A ±J spin glass on the two-leg ladder, repeating every 24 sites

The infinite two-leg ladder consists of the integer points (x, y) with y = 0 or 1, with metric R² = x² + y². Spins σ = ±1 have H = −Σ J σσ′, with bonds on the pairs at R² = 1. The couplings have period (12,0). A cell's sites are a (0,0), b (1,0), c (2,0), d (3,0), e (4,0), f (5,0), g (6,0), h (7,0), i (8,0), j (9,0), k (10,0), l (11,0), m (0,1), n (1,1), o (2,1), p (3,1), q (4,1), r (5,1), s (6,1), t (7,1), u (8,1), v (9,1), w (10,1), x (11,1). Two letters name a bond, which may cross into the next cell. Unless listed, J = 1.

Sample 1: J = −1 on cd, iu, kw, lx, op, st.
Sample 2: J = −1 on bn, de, dp, eq, gs, tu.
Sample 3: J = −1 on cd, hi, mn, no, vw.
Sample 4: J = −1 on am, bn, cd, de, gs, ij, iu, jv, lx, mn, no, qr, st, uv.

Bound each sample's ground-state energy per cell, E₀, over all configurations of the infinite lattice.

Per cell, E = −S + 2W, where S is the sum of the strengths |J|, and W is that sum over the broken (positive) terms. A loop with a negative product of J is frustrated: it must break a bond. If such loops are weighted so that those through each term add to at most its strength, their total weight is at most W. Those tried here repeat no letter, and loops must close in the infinite lattice.

Sample 1 has S = 36. Its shortest candidates have 4 terms (alxm, ghts, hiut, ijvu, jkwv), and the best weights give W ≥ 3.
The certificate puts weight 1 on alxm, ghts, ijvu. So E₀ ≥ −36 + 2·3 = −30.
Setting σ = +1 only on a, b, c, m, n, o, t, u, v, w, x breaks al, ht, jv, so W = 3 and E₀ = −30. A ground state can break terms with spare strength only at zero density, and here these are ab, bc, bn, cd, co, de, dp, ef, eq, fg, fr, hi, jk, kl, kw, mn, no, op, pq, qr, rs, tu, vw, wx.

Sample 2 has S = 36. Its shortest candidates have 4 terms (abnm, bcon, cdpo, deqp, efrq, fgsr, ghts, hiut), and the best weights give W ≥ 4.
The certificate puts weight 1 on abnm, cdpo, efrq, ghts. So E₀ ≥ −36 + 2·4 = −28.
Setting σ = −1 only on e, f, g, h, i, j, k, l, u, v, w, x, and reversing all spins with each step of (12,0), breaks bn, dp, fr, ht, so W = 4 and E₀ = −28. Strength is spare on al, bc, de, fg, hi, ij, iu, jk, jv, kl, kw, lx, mx, no, pq, rs, tu, uv, vw, wx.

Sample 3 has S = 36. Its shortest candidates have 4 terms (abnm, bcon, cdpo, hiut, jkwv), and the best weights give W ≥ 4.
The certificate puts weight 1 on abnm, cdpo, hiut, jkwv. So E₀ ≥ −36 + 2·4 = −28.
Setting σ = +1 only on i, j, n, u, v breaks bn, cd, jk, tu, so W = 4 and E₀ = −28. Strength is spare on al, bc, de, ef, eq, fg, fr, gh, gs, ij, kl, lx, mx, no, pq, qr, rs, st, uv, wx.

Sample 4 has S = 36. Its shortest candidates have 4 terms (abnm, cdpo, deqp, efrq, fgsr, hiut, jkwv, klxw), and the best weights give W ≥ 5.
The certificate puts weight 1 on abnm, deqp, fgsr, hiut, jkwv. So E₀ ≥ −36 + 2·5 = −26.
Setting σ = +1 only on d, i, m, n, r, s, v, w, x breaks dp, fr, hi, kw, mn, so W = 5 and E₀ = −26. Strength is spare on al, bc, cd, co, ef, gh, ij, kl, lx, mx, no, op, qr, st, uv, wx.

All this took 0.1 s.